Bounds on the lowest ²Σ⁺ and ⁴Σ⁺ levels of three electrons on charges 1, 1, 1/2 and 1 (line, R = 2 bohr)

Three electrons move in the continuum around fixed point charges: X(1), X(2), X(3) and X(4) lie on a line in that order, with spacing R, where R = 2. In atomic units Ĥ = h₁ + h₂ + h₃ + 1/r₁₂ + 1/r₁₃ + 1/r₂₃, with h = −∇²/2 − 1/r_X(1) − 1/r_X(2) − (1/2)/r_X(3) − 1/r_X(4). Energies omit the Coulomb energy among the centres, 2·(1/2)/2 + 1/2 + (1/2)/4 + 1/4 + 1/6 ≈ 1.542. The point group is C∞v, of whose rotations about the z axis only multiples of 45° are used to sort the states. In each of the sectors ²Σ⁺ (totally symmetric) and ⁴Σ⁺, the levels are E₀ ≤ E₁ ≤ …, with each multiplet counted once. Enclose E₀.

Bounds are rounded outwards (lower ones and ρ down, upper ones up). Percentage gaps come from the printed numbers.

The simplest bound unites the centres. With the hydrogen-like g_A = −∇²/2 − 3.5/r_A, h = (2/7)g_X(1) + (2/7)g_X(2) + (1/7)g_X(3) + (2/7)g_X(4), so dropping the repulsion and filling each g's shells gives at least −13.78125 for doublets (1s² 2s) and −9.1875 for quartets (1s 2s 2p). The states of h below −0.318 are counted by the eigenvalues above 1 of its Birman–Schwinger kernel. Expanding that in 1540 Sturmians, with a bound on the rest, shows that eigenvalue number 26 is at most 0.974, so there are only 25: 9×σ + 5×π + 2×δ + φ. Gaussian orbitals |i⟩ approximate those, and δ + 5×σ + 3×π more allow for correlation. Bounds on their residuals prove h ≥ Σ eᵢ|i⟩⟨i| − 0.318(1 − P), where P projects on all 38. These are the main ones used below, with their radius about the centre of charge, their mean inverse distance from each kind of centre (which shows where they sit) and their e:

orbital | √⟨r²⟩ | ⟨1/r_X(1)⟩ | ⟨1/r_X(2)⟩ | ⟨1/r_X(3)⟩ | ⟨1/r_X(4)⟩ | e
1σ | 1.98 | 0.63 | 0.99 | 0.48 | 0.25 | −1.5229
2σ | 2.85 | 0.40 | 0.37 | 0.63 | 0.73 | −1.2381
3σ | 3.07 | 0.68 | 0.54 | 0.40 | 0.50 | −1.0407
1π | 3.00 | 0.33 | 0.43 | 0.37 | 0.26 | −0.7978
4σ | 3.5 | 0.34 | 0.51 | 0.47 | 0.44 | −0.7054
5σ | 4.1 | 0.29 | 0.30 | 0.39 | 0.27 | −0.6167
1δ | 4.5 | 0.22 | 0.26 | 0.25 | 0.21 | −0.4940
1φ | 6.5 | 0.16 | 0.18 | 0.17 | 0.16 | −0.3263

Without repulsion a configuration has its bare energy, the sum of its e. Bazley's projection restores part of the repulsion: by Cauchy–Schwarz, 1/r₁₂ is at least the operator that is (Q r₁₂ Q)⁻¹ on a set Q of orbital pairs and 0 elsewhere. One use of it is to split Ĥ into pairs, as half the sum of hᵢ + hⱼ + 2/rᵢⱼ. Each term is then above −2.259 (³Σ⁺) as a triplet and −2.271 (¹Σ⁺) as a singlet. That gives (3/4)(−2.259 − 2.271) ≥ −3.398 for doublets, which have on average 3/2 pairs of each kind, and (3/2)(−2.259) ≥ −3.389 for quartets, whose three pairs are all triplets. With the three projected repulsions kept together, a state with an electron outside P is only known to lie above the other two electrons' bound plus that electron's −0.318. That is a ceiling on the bounds, at −2.555 − 0.318 = −2.873 for doublets and −2.493 − 0.318 = −2.811 for quartets. With all pairs in Q, the sectors with the lowest bounds are:

sector | lowest configuration | bare | configurations | E₀ ≥
²Σ⁺ | (1σ)² 2σ | −1.5229 − 1.5229 − 1.2381 = −4.2839 | 2189 | −3.207
²Π | (1σ)² 1π | −1.5229 − 1.5229 − 0.7978 = −3.8436 | 3086 | ceiling
²Δ | (1σ)² 1δ | −1.5229 − 1.5229 − 0.4940 = −3.5398 | 2243 | ceiling
²Φ | (1σ)² 1φ | −1.5229 − 1.5229 − 0.3263 = −3.3721 | 1483 | ceiling
²Σ⁻ | 1σ (1π)² | −1.5229 − 0.7978 − 0.7978 = −3.1185 | 1279 | ceiling
⁴Σ⁺ | 1σ 2σ 3σ | −1.5229 − 1.2381 − 1.0407 = −3.8017 | 906 | −2.954
⁴Π | 1σ 2σ 1π | −1.5229 − 1.2381 − 0.7978 = −3.5588 | 1444 | ceiling
⁴Δ | 1σ 2σ 1δ | −1.5229 − 1.2381 − 0.4940 = −3.2550 | 1030 | ceiling
⁴Σ⁻ | 1σ (1π)² | −1.5229 − 0.7978 − 0.7978 = −3.1185 | 710 | ceiling
⁴Φ | 1σ 2σ 1φ | −1.5229 − 1.2381 − 0.3263 = −3.0873 | 674 | ceiling

The next bare energies in ²Σ⁺ are (1σ)² 3σ at −4.0865, 1σ (2σ)² at −3.9991 and 1σ 2σ 3σ at −3.8017. The next bare energies in ⁴Σ⁺ are 1σ 2σ 4σ at −3.4664, 1σ 2σ 5σ at −3.3777 and 1σ 3σ 4σ at −3.2690. With Q limited to pairs of the lowest orbitals (15 s in all), the ceiling and the first two levels' bounds are:

orbitals | ²Σ⁺ ceiling | E₀ ≥ | E₁ ≥ | ⁴Σ⁺ ceiling | E₀ ≥ | E₁ ≥
2 | −2.895 | −3.618 | −3.605 | −2.882 | −3.547 | −3.270
3 | −2.891 | −3.279 | −3.249 | −2.818 | −3.206 | −3.117
5 | −2.889 | −3.276 | −3.246 | −2.818 | −3.206 | −3.117
7 | −2.884 | −3.236 | −3.068 | −2.814 | −2.998 | −2.975
12 | −2.884 | −3.232 | −3.053 | −2.814 | −2.973 | −2.957
18 | −2.882 | −3.229 | −3.050 | −2.813 | −2.969 | −2.844
25 | −2.881 | −3.227 | −3.049 | −2.813 | −2.968 | ceiling
31 | −2.878 | −3.220 | −3.043 | −2.812 | −2.959 | ceiling
38 | −2.873 | −3.207 | −3.033 | −2.811 | −2.954 | ceiling

For a normalized ψ of K symmetrized correlated Gaussians, λ = ⟨Ĥ⟩ is an upper bound and r = (Ĥ − λ)ψ is the residual. If λ < ρ ≤ E₁, then (Ĥ − E₀)(Ĥ − ρ) ≥ 0, which gives Temple's E₀ ≥ λ − ‖r‖²/(ρ − λ). Even with half its kinetic energy, h is certified to stay above −2.2. So with T the electrons' kinetic energy and any s > 0, Ĥ + c ≥ (T + s)/2 for c = 6.6 + s/2. Dividing the product by Ĥ + c discounts the residual's short wavelengths, and gives the weighted bound E₀ ≥ λ − μ(ρ + c)/(ρ − λ) for a certified μ ≥ 2⟨r|(T + s)⁻¹|r⟩. Both norms are rounded up far enough to cover the rounding of λ.

²Σ⁺ has ρ = −3.033, s = 2 and c = 7.6:

K | λ | ‖r‖² | μ | Temple's bound | weighted bound | seconds
4 | −3.106 | 1.02 | 0.110 | −17.1 | −9.988 | 0.1
8 | −3.142 | 0.736 | 0.0584 | −9.90 | −5.589 | 0.2
16 | −3.169 | 0.559 | 0.0258 | −7.28 | −4.036 | 0.5
32 | −3.179 | 0.423 | 0.0134 | −6.08 | −3.599 | 1.6
64 | −3.184 | 0.250 | 0.00506 | −4.84 | −3.338 | 5.2
128 | −3.1865 | 0.157 | 0.00154 | −4.21 | −3.2324 | 20
256 | −3.1870 | 0.0825 | 0.000404 | −3.723 | −3.1990 | 79

In the last row ρ − λ = 0.1540, so the weighted bound subtracts 0.000404·4.567/0.1540 ≤ 0.0120.

⁴Σ⁺ has ρ = −2.811, s = 2 and c = 7.6:

K | λ | ‖r‖² | μ | Temple's bound | weighted bound | seconds
4 | −2.867 | 0.988 | 0.0942 | −20.6 | −10.923 | 0.1
8 | −2.902 | 0.652 | 0.0502 | −10.07 | −5.544 | 0.2
16 | −2.927 | 0.593 | 0.0251 | −8.04 | −3.964 | 0.6
32 | −2.938 | 0.355 | 0.00984 | −5.74 | −3.310 | 1.6
64 | −2.942 | 0.230 | 0.00340 | −4.70 | −3.067 | 5.2
128 | −2.9437 | 0.113 | 0.000884 | −3.796 | −2.9757 | 21
256 | −2.94406 | 0.0632 | 0.000213 | −3.420 | −2.95173 | 85

In the last row ρ − λ = 0.13306, so the weighted bound subtracts 0.000213·4.789/0.13306 ≤ 0.00767.

Here are the lower bounds together. In brackets is each one's gap to the best upper bound, relative to the ionization energy (the ion's ground energy, from a separate trial function, less this level's upper bound: −2.546 + 3.187 = 0.641 for ²Σ⁺) and the mean electron repulsion (0.808 for ⁴Σ⁺).

method | ²Σ⁺ | ⁴Σ⁺
united centres | −13.782 (1653%) | −9.188 (773%)
bare | −4.2839 (171%) | −3.8017 (106%)
pairs | −3.398 (33%) | −3.389 (55%)
Bazley, 38 orbitals | −3.207 (3.1%) | −2.954 (1.2%)
Temple | −3.723 (84%) | −3.420 (59%)
weighted | −3.1990 (1.9%) | −2.95173 (0.95%)
E₀ ∈ | [−3.1990, −3.1870] | [−2.95173, −2.94406]

⁴Σ⁺ − ²Σ⁺ is in [0.23527, 0.25494], and the first row whose bound on ⁴Σ⁺ proves that order is "Bazley, 38 orbitals". Adding at most 1.542 for the centres puts ²Σ⁺ below −1.645, at least 0.145 below separated centres with one 1s electron on a charge 1, one 1s electron on another charge 1 and one 1s electron on another charge 1 (−1/2 − 1/2 − 1/2 = −1.5), which is not the only way to break up. Adding at least 1.541 for the centres puts ⁴Σ⁺ above −1.411, at least 0.089 above separated centres with one 1s electron on a charge 1, one 1s electron on another charge 1 and one 1s electron on another charge 1. The lowest doublet is ²Σ⁺, as the same methods give at least −2.873 in every other sector. The lowest quartet is ⁴Σ⁺, as the same methods give at least −2.811 in every other sector. The last trial functions have these means, which are not bounds (Σ runs over the electrons or their pairs, and equivalent centres are averaged):

state | kinetic energy | r₁₂ | Σ1/rᵢⱼ | Σ1/r_X(1) | Σ1/r_X(2) | Σ1/r_X(3) | Σ1/r_X(4)
²Σ⁺ | 1.518 | 4.07 | 0.952 | 1.617 | 1.899 | 1.375 | 1.453
⁴Σ⁺ | 1.824 | 4.46 | 0.808 | 1.634 | 1.750 | 1.381 | 1.501